A Schur complement for the quantum dimer model on a graph of eight sites and 14 bonds

The bonds ⟨ij⟩ are 1–2, 1–3, 2–3, 2–4, 2–5, 3–4, 3–6, 3–7, 4–5, 5–6, 5–7, 5–8, 6–7, 7–8. The states are the coverings of all sites by disjoint bonds. Each way of re-pairing two dimers has amplitude −t, and adds v to the energy of the covering that allows it. Enclose the lowest eigenvalue E₀ for
  (a) t = 1; v = −3
  (b) t = 1; v = 3

Bounds, including intermediate ones, are rounded outwards (lower ones down, upper ones up). Percentages come from the rounded numbers as printed.

(a) No off-diagonal element is positive, so by Perron–Frobenius some ground state is nonnegative and has every symmetry. Up to the site permutation (1 8)(2 7)(3 5)(4 6), the amplitudes (with their weights) are ψ₁ on [1–2 3–4 5–6 7–8] (1), ψ₂ on [1–2 3–4 5–8 6–7] (2), ψ₃ on [1–2 3–6 4–5 7–8] (1), ψ₄ on [1–3 2–4 5–8 6–7] (1). The weight w counts the configurations that share an amplitude. H is symmetric for the squared norm Σ wψ², and ⟨H⟩ = Σ wψ(Hψ)/Σ wψ². On the amplitudes, H acts as
  (Hψ)₁ = −9ψ₁ − 2ψ₂ − ψ₃
  (Hψ)₂ = −ψ₁ − 6ψ₂ − ψ₄
  (Hψ)₃ = −ψ₁ − 3ψ₃
  (Hψ)₄ = −2ψ₂ − 6ψ₄

Single out ψ₁, which has the lowest diagonal entry. Call its index a, and write Hₐₖ for the coefficient of ψₖ in (Hψ)ₐ. The block Q of the other amplitudes has no positive off-diagonal element. So for any positive vector u, it exceeds the diagonal matrix of the ratios dₖ = (Qu)ₖ/uₖ by a sum of squares. Eliminating those amplitudes then proves H ≥ E, if E is below every dₖ and Σₖ HₐₖHₖₐ/(dₖ − E) ≤ Hₐₐ − E. With u = (1, …, 1) the ratios are −7, −3, −8, and E = −9.85 passes:
  2/(−7 + 9.85) + 1/(−3 + 9.85) ≤ 0.8478 ≤ −9 + 9.85 = 0.85.

With u = (4, 2, 3) the ratios are −27/4, −3, −26/3, and E = −9.81 passes:
  2/(−27/4 + 9.81) + 1/(−3 + 9.81) ≤ 0.8005 ≤ −9 + 9.81 = 0.81.

For an upper bound, ψ = (13, 4, 2, 2) has Hψ = (−127, −39, −19, −20) and ⟨H⟩ = (−1651 − 312 − 38 − 40)/(169 + 32 + 4 + 4) = −2041/209 ≤ −9.7655. Second-order perturbation theory, Hₐₐ − Σₖ HₐₖHₖₐ/(Hₖₖ − Hₐₐ), gives −9 − 2/3 − 1/6 ≈ −9.833, provably too low.

Hence −9.81 ≤ E₀ ≤ −9.7655, a gap of 5.8% of the trial energy's depth below the best unsymmetrized configuration (at −9). Numerically (uncertified) E₀ ≈ −9.7660, so the lower bound has 99% of the slack.

(b) Now
  (Hψ)₁ = 9ψ₁ − 2ψ₂ − ψ₃
  (Hψ)₂ = −ψ₁ + 6ψ₂ − ψ₄
  (Hψ)₃ = −ψ₁ + 3ψ₃
  (Hψ)₄ = −2ψ₂ + 6ψ₄

Single out ψ₃. With u = (1, …, 1) the ratios are 7, 4, 4, and E = 2.76 passes:
  1/(7 − 2.76) ≤ 0.2359 ≤ 3 − 2.76 = 0.24.

With u = (2, 1, 1) the ratios are 8, 3, 4, and E = 2.8 passes:
  1/(8 − 2.8) ≤ 0.1924 ≤ 3 − 2.8 = 0.2.

For an upper bound, ψ = (5, 2, 27, 1) has Hψ = (14, 6, 76, 2) and ⟨H⟩ = (70 + 24 + 2052 + 2)/(25 + 8 + 729 + 1) = 2148/763 ≤ 2.8153. Second-order perturbation theory gives 3 − 1/6 ≈ 2.833, provably too high.

Hence 2.8 ≤ E₀ ≤ 2.8153, a gap of 8.3% of the trial energy's depth below the best unsymmetrized configuration (at 3). Numerically E₀ ≈ 2.8149, so the lower bound has 97% of the slack.